Density-matrix bounds for H₂GeBH as it twists about B–Ge, (4e, 5o)

The model geometry is Cs, with these bond lengths in Å: B–Ge 1.90; B–H1 1.19; Ge–H2, Ge–H3 1.53. Angles: H2–Ge–B 115°, H1–B–Ge 159°. Dihedral: H2–Ge–B–H1 114°. From there the two halves turn rigidly about B–Ge, until the dihedral H1–B–Ge–H2 is θ = 0°, 30°, 60°, 90°, 120°, 150° and 180°. At each point H is the Coulomb Hamiltonian of 4 electrons in the 5 natural orbitals of a singlet CASSCF/def2-SVP solution, with 18 inner orbitals kept full. This finite model is defined by its integrals in double precision, and its lower bounds say nothing about the continuum.

Orbitals at 120° (main atomic weights):
1: σ(B–Ge); Ge 4p 33%, B 2s 27%, B 2p 26%
2: π(B–Ge); Ge 4p 49%, B 2p 41%
3: π*(B–Ge); B 2p 53%, Ge 4p 38%
4: mixed; B 2p 51%, Ge 4p 11%, non-valence 18%
5: σ*(B–Ge); B 2p 27%, Ge 4p 23%, B 2s 20%, non-valence 10%

E(θ) is H's lowest singlet eigenvalue, in millihartree (mEh) from −2101.391 hartree. The correlation energy will mean its depth below the restricted Hartree–Fock solution of H that is reached from Φ, the closed-shell determinant of these orbitals with most weight in that state. How do the lower bounds hold up along this path, and do MP2 or coupled cluster fall below them?

Energy bounds are rounded outwards (lower ones down, upper ones up), and MP2, CCSD and CCSD(T) energies towards E. The bounds' gaps, and the percentages that follow, come from the printed numbers.

⟨H⟩ is linear in the one- and two-electron density matrices (the moments), so its minimum under conditions that every state obeys is a lower bound, here certified in interval arithmetic. The minimizing moments are called the optimum. With annihilators a, occupations n = a†a and their total N, ⟨B†B⟩ ≥ 0 for any linear combination B of monomials aa (D), a†a† (Q) or a†a (G). For aaa (T1) or a†aa (T2), the three-electron terms cancel in ⟨B†B + BB†⟩ ≥ 0. The moments are spin-invariant, and obey the sum rules ⟨X(N − 4)⟩ = ⟨XS_z⟩ = 0 for X = 1 or a†a.

Full CI gives the trial state Ψ, which is numerically exact, so the gaps below are the lower bounds' own slack.
θ | natural occupations | weight of Φ | correlation energy | E ≤
0° | 1.96 1.86 0.14 0.02 0.02 | 0.91 | 56.1 | −44.640
30° | 1.96 1.87 0.13 0.02 0.02 | 0.92 | 55.3 | −47.995
60° | 1.96 1.87 0.13 0.02 0.02 | 0.92 | 55.3 | −52.053
90° | 1.96 1.87 0.13 0.02 0.02 | 0.92 | 55.4 | −54.948
120° | 1.96 1.86 0.13 0.02 0.02 | 0.92 | 55.4 | −55.668
150° | 1.96 1.87 0.13 0.02 0.02 | 0.92 | 55.3 | −54.016
180° | 1.96 1.87 0.13 0.02 0.02 | 0.92 | 55.2 | −50.478

Lower bounds, with each gap as a share of the correlation energy:
θ | DQ | DQG | DQG+T1 | DQG+T1+T2
0° | −120.9 (136%) | −48.18 (6.3%) | −45.587 (1.7%) | −44.683 (0.077%)
30° | −124.1 (138%) | −51.53 (6.4%) | −48.865 (1.6%) | −48.035 (0.072%)
60° | −127.3 (136%) | −55.55 (6.3%) | −52.881 (1.5%) | −52.088 (0.063%)
90° | −129.6 (135%) | −58.38 (6.2%) | −55.752 (1.5%) | −54.978 (0.054%)
120° | −130.1 (134%) | −59.08 (6.2%) | −56.464 (1.4%) | −55.698 (0.054%)
150° | −128.8 (135%) | −57.47 (6.2%) | −54.829 (1.5%) | −54.048 (0.058%)
180° | −126.1 (137%) | −53.99 (6.4%) | −51.319 (1.5%) | −50.515 (0.067%)
mean seconds | 0.05 | 0.1 | 0.2 | 0.6

Next is the DQG optimum, uncertified. An eigenvalue is the least value of a condition's mean square over B with coefficients of norm 1 (– if above −10⁻⁵).
θ | DQG gap | largest difference from Ψ's occupations | T1 eigenvalue | T2 eigenvalue | gap closed by T1
0° | 3.54 | 0.013 | −0.0066 | −0.010 | 73%
30° | 3.535 | 0.013 | −0.0068 | −0.011 | 75%
60° | 3.497 | 0.014 | −0.0068 | −0.012 | 76%
90° | 3.432 | 0.014 | −0.0066 | −0.012 | 77%
120° | 3.412 | 0.014 | −0.0065 | −0.012 | 77%
150° | 3.454 | 0.014 | −0.0067 | −0.012 | 76%
180° | 3.512 | 0.014 | −0.0069 | −0.012 | 76%

At 0°, where the DQG gap is largest in mEh, Ψ has the leading weights |22000⟩ 0.913, |20200⟩ 0.062, |11110⟩ 0.0078 (digits are occupations of that point's natural orbitals, in order). The DQG optimum violates T2, for example on orbitals 1 [σ(B–Ge)], 2 [π(B–Ge)] and 3 [π*(B–Ge)]. Take B₁ = a†₁↑a₃↑a₂↑ and B₂ = a†₁↓a₃↓a₂↑ (braces are anticommutators).
rounded mean of | Ψ | DQG
{B₁†, B₁} = (1−n₁↑)n₂↑n₃↑ + n₁↑(1−n₂↑)(1−n₃↑) = n₁↑ − n₁↑n₂↑ − n₁↑n₃↑ + n₂↑n₃↑ | 0.0033 | 0.0008
{B₂†, B₂} = (1−n₁↓)n₂↑n₃↓ + n₁↓(1−n₂↑)(1−n₃↓) | 0.0024 | 0.0002
{B₁†, B₂} = −[n₂↑ + (1−n₂↑)]a†₁↓a†₃↑a₃↓a₁↑ = −a†₁↓a†₃↑a₃↓a₁↑ | −0.0017 | −0.0023
In the last column the cross term's size exceeds the Cauchy–Schwarz limit √(0.0008×0.0002) = 0.0004. For B = B₁ + B₂, ⟨B†B + BB†⟩ = 0.0008 + 0.0002 − 2×0.0023 = −0.0036, against 0.0023 in Ψ. Alone, this 2×2 block gives E ≥ −48.09, closing 2.5% of the gap.

That optimum also violates T1, for example on orbitals 1 [σ(B–Ge)] and 4, 5 [σ*(B–Ge)]. Take B₁ = a₅↓a₅↑a₄↑ and B₂ = a₄↑a₁↓a₁↑.
rounded mean of | Ψ | DQG
{B₁†, B₁} = n₄↑n₅↑n₅↓ + (1−n₄↑)(1−n₅↑)(1−n₅↓) = 1 − n₄↑ − n₅↑ − n₅↓ + n₄↑n₅↑ + n₄↑n₅↓ + n₅↑n₅↓ | 0.9788 | 0.9796
{B₂†, B₂} = n₁↑n₁↓n₄↑ + (1−n₁↑)(1−n₁↓)(1−n₄↑) | 0.0071 | 0.0068
{B₁†, B₂} = [n₄↑ + (1−n₄↑)]a†₅↑a†₅↓a₁↓a₁↑ = a†₅↑a†₅↓a₁↓a₁↑ | −0.0769 | −0.0900
In the last column the cross term's size exceeds the Cauchy–Schwarz limit √(0.9796×0.0068) = 0.0816. For B = B₁ + 9B₂, ⟨B†B + BB†⟩ = 0.9796 + 81×0.0068 − 18×0.0900 = −0.0896, against 0.1697 in Ψ. Alone, this 2×2 block gives E ≥ −48.14, closing 1.1% of the gap.

At 120°, Ψ has the leading weights |22000⟩ 0.916, |20200⟩ 0.060, |11101⟩ 0.0067. The DQG optimum violates T2, for example on orbitals 1 [σ(B–Ge)], 2 [π(B–Ge)] and 3 [π*(B–Ge)]. Take B₁ = a†₁↑a₃↑a₂↑ and B₂ = a†₁↓a₃↓a₂↑.
rounded mean of | Ψ | DQG
{B₁†, B₁} = (1−n₁↑)n₂↑n₃↑ + n₁↑(1−n₂↑)(1−n₃↑) = n₁↑ − n₁↑n₂↑ − n₁↑n₃↑ + n₂↑n₃↑ | 0.0034 | 0.0009
{B₂†, B₂} = (1−n₁↓)n₂↑n₃↓ + n₁↓(1−n₂↑)(1−n₃↓) | 0.0028 | 0.0001
{B₁†, B₂} = −[n₂↑ + (1−n₂↑)]a†₁↓a†₃↑a₃↓a₁↑ = −a†₁↓a†₃↑a₃↓a₁↑ | −0.0015 | −0.0027
In the last column the cross term's size exceeds the Cauchy–Schwarz limit √(0.0009×0.0001) = 0.0003. For B = B₁ + B₂, ⟨B†B + BB†⟩ = 0.0009 + 0.0001 − 2×0.0027 = −0.0044, against 0.0032 in Ψ. Alone, this 2×2 block gives E ≥ −58.96, closing 3.5% of the gap.

That optimum also violates T1, for example on orbitals 1 [σ(B–Ge)], 4 [mixed] and 5 [σ*(B–Ge)]. Take B₁ = a₅↑a₄↓a₄↑ and B₂ = a₅↑a₁↓a₁↑.
rounded mean of | Ψ | DQG
{B₁†, B₁} = n₄↑n₄↓n₅↑ + (1−n₄↑)(1−n₄↓)(1−n₅↑) = 1 − n₄↑ − n₄↓ − n₅↑ + n₄↑n₄↓ + n₄↑n₅↑ + n₄↓n₅↑ | 0.9801 | 0.9809
{B₂†, B₂} = n₁↑n₁↓n₅↑ + (1−n₁↑)(1−n₁↓)(1−n₅↑) | 0.0079 | 0.0082
{B₁†, B₂} = [n₅↑ + (1−n₅↑)]a†₄↑a†₄↓a₁↓a₁↑ = a†₄↑a†₄↓a₁↓a₁↑ | −0.0815 | −0.0948
In the last column the cross term's size exceeds the Cauchy–Schwarz limit √(0.9809×0.0082) = 0.0897. For B = B₁ + 9B₂, ⟨B†B + BB†⟩ = 0.9809 + 81×0.0082 − 18×0.0948 = −0.0613, against 0.1530 in Ψ. Alone, this 2×2 block gives E ≥ −59.03, closing 1.5% of the gap.

At 180°, Ψ has the leading weights |22000⟩ 0.916, |20200⟩ 0.058, |11110⟩ 0.0068. The DQG optimum violates T2, for example on orbitals 1 [σ(B–Ge)], 2 [π(B–Ge)] and 3 [π*(B–Ge)]. Take B₁ = a†₁↑a₃↑a₂↑ and B₂ = a†₁↓a₃↓a₂↑.
rounded mean of | Ψ | DQG
{B₁†, B₁} = (1−n₁↑)n₂↑n₃↑ + n₁↑(1−n₂↑)(1−n₃↑) = n₁↑ − n₁↑n₂↑ − n₁↑n₃↑ + n₂↑n₃↑ | 0.0039 | 0.0009
{B₂†, B₂} = (1−n₁↓)n₂↑n₃↓ + n₁↓(1−n₂↑)(1−n₃↓) | 0.0029 | 0.0000
{B₁†, B₂} = −[n₂↑ + (1−n₂↑)]a†₁↓a†₃↑a₃↓a₁↑ = −a†₁↓a†₃↑a₃↓a₁↑ | −0.0016 | −0.0025
In the last column B₂ has a mean square of about zero, which by Cauchy–Schwarz leaves no room for such a cross term. For B = B₁ + B₂, ⟨B†B + BB†⟩ = 0.0009 + 0.0000 − 2×0.0025 = −0.0041, against 0.0036 in Ψ. Alone, this 2×2 block, the better of two tried, gives E ≥ −53.91, closing 2.3% of the gap.

MP2, CCSD (iterated from the CISD amplitudes) and CCSD(T) are floating-point values for the same H, on the restricted Hartree–Fock solution that Φ relaxes to.
θ | HOMO–LUMO gap (hartree) | MP2 | CCSD | CCSD(T)
0° | 0.38 | −25.5 | −44.32 | −44.460
30° | 0.39 | −29.3 | −47.64 | −47.813
60° | 0.39 | −33.4 | −51.68 | −51.869
90° | 0.39 | −36.2 | −54.57 | −54.762
120° | 0.39 | −36.9 | −55.29 | −55.482
150° | 0.39 | −35.3 | −53.64 | −53.831
180° | 0.39 | −31.8 | −50.11 | −50.294
All the values shown lie above the upper bounds, and so above E.

One point's lower bound and another's upper bound enclose E(0°) − E(120°), which the trial energies put at 11.028.
conditions | at least | at most | width over that
DQG | −48.18 − (−55.668) = 7.488 | −44.640 − (−59.08) = 14.44 | 63%
DQG+T1 | −45.587 − (−55.668) = 10.081 | −44.640 − (−56.464) = 11.824 | 16%
DQG+T1+T2 | −44.683 − (−55.668) = 10.985 | −44.640 − (−55.698) = 11.058 | 0.66%
DQG+T1+T2 proves that 120° is the lowest of these points in this orbital space, whereas DQG+T1 cannot rule out 90°.